25 free fermions in a floor plan of ten rectangles

· A · · ·
B C · D ·
E F G H I
· J · · ·

The lettered columns are 1, 3, 3, 1 and 1 wide, and the rows, from the top, 2, 2, 2 and 2 high. Spinless fermions fill the lowest 25 levels λₙ of the continuum −∇² in their union, which has hard walls. Bound each level and the total energy. How evenly do they spread?

Bounds are rounded outwards (lower ones down, upper ones up). Gaps and percentages come from the printed bounds.

With area 40, the Li–Yau bound on the sum is 2π×25²/40 ≥ 98.17. Cutting the region into rectangles, and freeing each side that isn't entirely wall, lowers every level. A rectangle's levels are π² times the sum of (half-waves/length)² along x and y:

piece | size | hard on | levels/π²
A | 3×2 | left, right, top | (1/3)² + (1/4)² = 25/144; (2/3)² + (1/4)² = 73/144; (1/3)² + (3/4)² = 97/144; too high: (2/3)² + (3/4)² = 145/144
BCEF | 4×4 | left | (1/8)² + 0 = 1/64; (1/8)² + (1/4)² = 5/64; (3/8)² + 0 = 9/64; (3/8)² + (1/4)² = 13/64; (1/8)² + (1/2)² = 17/64; (3/8)² + (1/2)² = 25/64; (5/8)² + 0 = 25/64; (5/8)² + (1/4)² = 29/64; (1/8)² + (3/4)² = 37/64; (5/8)² + (1/2)² = 41/64; (3/8)² + (3/4)² = 45/64; (7/8)² + 0 = 49/64; (7/8)² + (1/4)² = 53/64; too high: (5/8)² + (3/4)² = 61/64
D | 1×2 | left, right, top | too high: 1 + (1/4)² = 17/16
G | 3×2 | bottom, top | 0 + (1/2)² = 1/4; (1/3)² + (1/2)² = 13/36; (2/3)² + (1/2)² = 25/36; too high: 0 + 1 = 1
HI | 2×2 | right, bottom | (1/4)² + (1/4)² = 1/8; (1/4)² + (3/4)² = 5/8; (3/4)² + (1/4)² = 5/8; too high: (3/4)² + (3/4)² = 9/8
J | 3×2 | left, right, bottom | (1/3)² + (1/4)² = 25/144; (2/3)² + (1/4)² = 73/144; (1/3)² + (3/4)² = 97/144; too high: (2/3)² + (3/4)² = 145/144

Hard partitions raise every level:

piece | size | levels/π²
ACFJ | 3×8 | (1/3)² + (1/8)² = 73/576; (1/3)² + (1/4)² = 25/144; (1/3)² + (3/8)² = 145/576; (1/3)² + (1/2)² = 13/36; (2/3)² + (1/8)² = 265/576; (1/3)² + (5/8)² = 289/576; (2/3)² + (1/4)² = 73/144; (2/3)² + (3/8)² = 337/576; (1/3)² + (3/4)² = 97/144; (2/3)² + (1/2)² = 25/36; (2/3)² + (5/8)² = 481/576; (1/3)² + (7/8)² = 505/576; (2/3)² + (3/4)² = 145/144; 1 + (1/8)² = 65/64; 1 + (1/4)² = 17/16; (1/3)² + 1 = 10/9; 1 + (3/8)² = 73/64; (2/3)² + (7/8)² = 697/576; too high: 1 + (1/2)² = 5/4
BE | 1×4 | 1 + (1/4)² = 17/16; too high: 1 + (1/2)² = 5/4
D | 1×2 | too high: 1 + (1/2)² = 5/4
GHI | 5×2 | (1/5)² + (1/2)² = 29/100; (2/5)² + (1/2)² = 41/100; (3/5)² + (1/2)² = 61/100; (4/5)² + (1/2)² = 89/100; (1/5)² + 1 = 26/25; (2/5)² + 1 = 29/25; too high: 1 + (1/2)² = 5/4

Crouzeix–Raviart levels μₙ on triangles of diameter at most h give 1/λₙ ≤ 1/μₙ + (0.1893h)² (Liu). This proves λ₂₈ ≥ 11.6, which lets the Lehmann–Goerisch method turn 27 piecewise polynomial Ritz functions into lower bounds. Level by level, there are four lower bounds and two upper ones:

n | ≥ cut | ≥ enclosing 9×8 box | ≥ Liu | ≥ Lehmann | ≤ Ritz | ≤ partitioned
1 | 0.15 | 0.27 | 0.83 | 0.84444 | 0.84446 | 1.26
2 | 0.77 | 0.64 | 1.50 | 1.51661 | 1.51662 | 1.72
3 | 1.23 | 0.73 | 2.22 | 2.23342 | 2.23343 | 2.49
4 | 1.38 | 1.10 | 2.47 | 2.49226 | 2.49228 | 2.87
5 | 1.71 | 1.25 | 2.76 | 2.79532 | 2.79533 | 3.57
6 | 1.71 | 1.50 | 3.22 | 3.24731 | 3.24733 | 4.05
7 | 2.00 | 1.71 | 3.43 | 3.46973 | 3.46975 | 4.55
8 | 2.46 | 1.87 | 4.02 | 4.06746 | 4.06748 | 4.96
9 | 2.62 | 2.10 | 4.65 | 4.70161 | 4.70163 | 5.01
10 | 3.56 | 2.48 | 4.85 | 4.90746 | 4.90749 | 5.78
11 | 3.85 | 2.56 | 5.23 | 5.30216 | 5.30219 | 6.03
12 | 3.85 | 2.58 | 5.70 | 5.76267 | 5.76271 | 6.65
13 | 4.47 | 2.95 | 6.00 | 6.07546 | 6.07550 | 6.86
14 | 5.00 | 3.20 | 6.47 | 6.55924 | 6.55926 | 8.25
15 | 5.00 | 3.33 | 6.91 | 7.01987 | 7.01993 | 8.66
16 | 5.70 | 3.56 | 7.08 | 7.18982 | 7.18987 | 8.79
17 | 6.16 | 3.66 | 7.86 | 7.98702 | 7.98715 | 9.94
18 | 6.16 | 3.97 | 8.31 | 8.44677 | 8.44683 | 10.03
19 | 6.32 | 4.34 | 8.65 | 8.86156 | 8.86185 | 10.27
20 | 6.64 | 4.41 | 8.99 | 9.18400 | 9.18429 | 10.49
21 | 6.64 | 4.43 | 9.15 | 9.33529 | 9.33571 | 10.49
22 | 6.85 | 4.54 | 9.60 | 9.78329 | 9.78435 | 10.97
23 | 6.93 | 4.95 | 9.96 | 10.15410 | 10.15536 | 11.26
24 | 7.55 | 5.00 | 10.45 | 10.64700 | 10.64967 | 11.45
25 | 8.17 | 5.51 | 10.62 | 10.82851 | 10.82930 | 11.95

Below, bracketing sums the cut and partitioned columns, and the finer Liu row and the last row sum theirs. The other rows are separate runs. Rows with a polynomial degree use Lehmann–Goerisch and Ritz, on meshes that are plain or graded towards the re-entrant corners. Liu's totals are compared with the last upper bound.

method | size | total ≥ | total ≤ | gap/upper | time
bracketing | 6 and 4 pieces | 106 | 179 | 41% | –
Liu, h = 0.75 | 626 edges | 124.6 | – | 19% | 60 ms
Liu, h = 0.19 | 10424 edges | 150.9 | – | 1.6% | 1.3 s
degree 2 | 187 functions | no bound, as Ritz value 27 is 12.84 | 161.4 | – | 10 ms
degree 3 | 445 functions | 144.5 | 154.3 | 6.4% | 50 ms
degree 3, graded | 1093 functions | 148.5 | 153.9 | 3.5% | 80 ms
degree 5, graded | 4971 functions | 153.4123 | 153.4198 | 0.0049% | 0.4 s

A uniform gas would have 0.625 particles per unit area. The trial determinant has these densities, uncertified and rounded one by one:

   · 0.58    ·    ·    ·
0.53 0.79    · 0.12    ·
0.51 0.86 0.62 0.73 0.39
   · 0.55    ·    ·    ·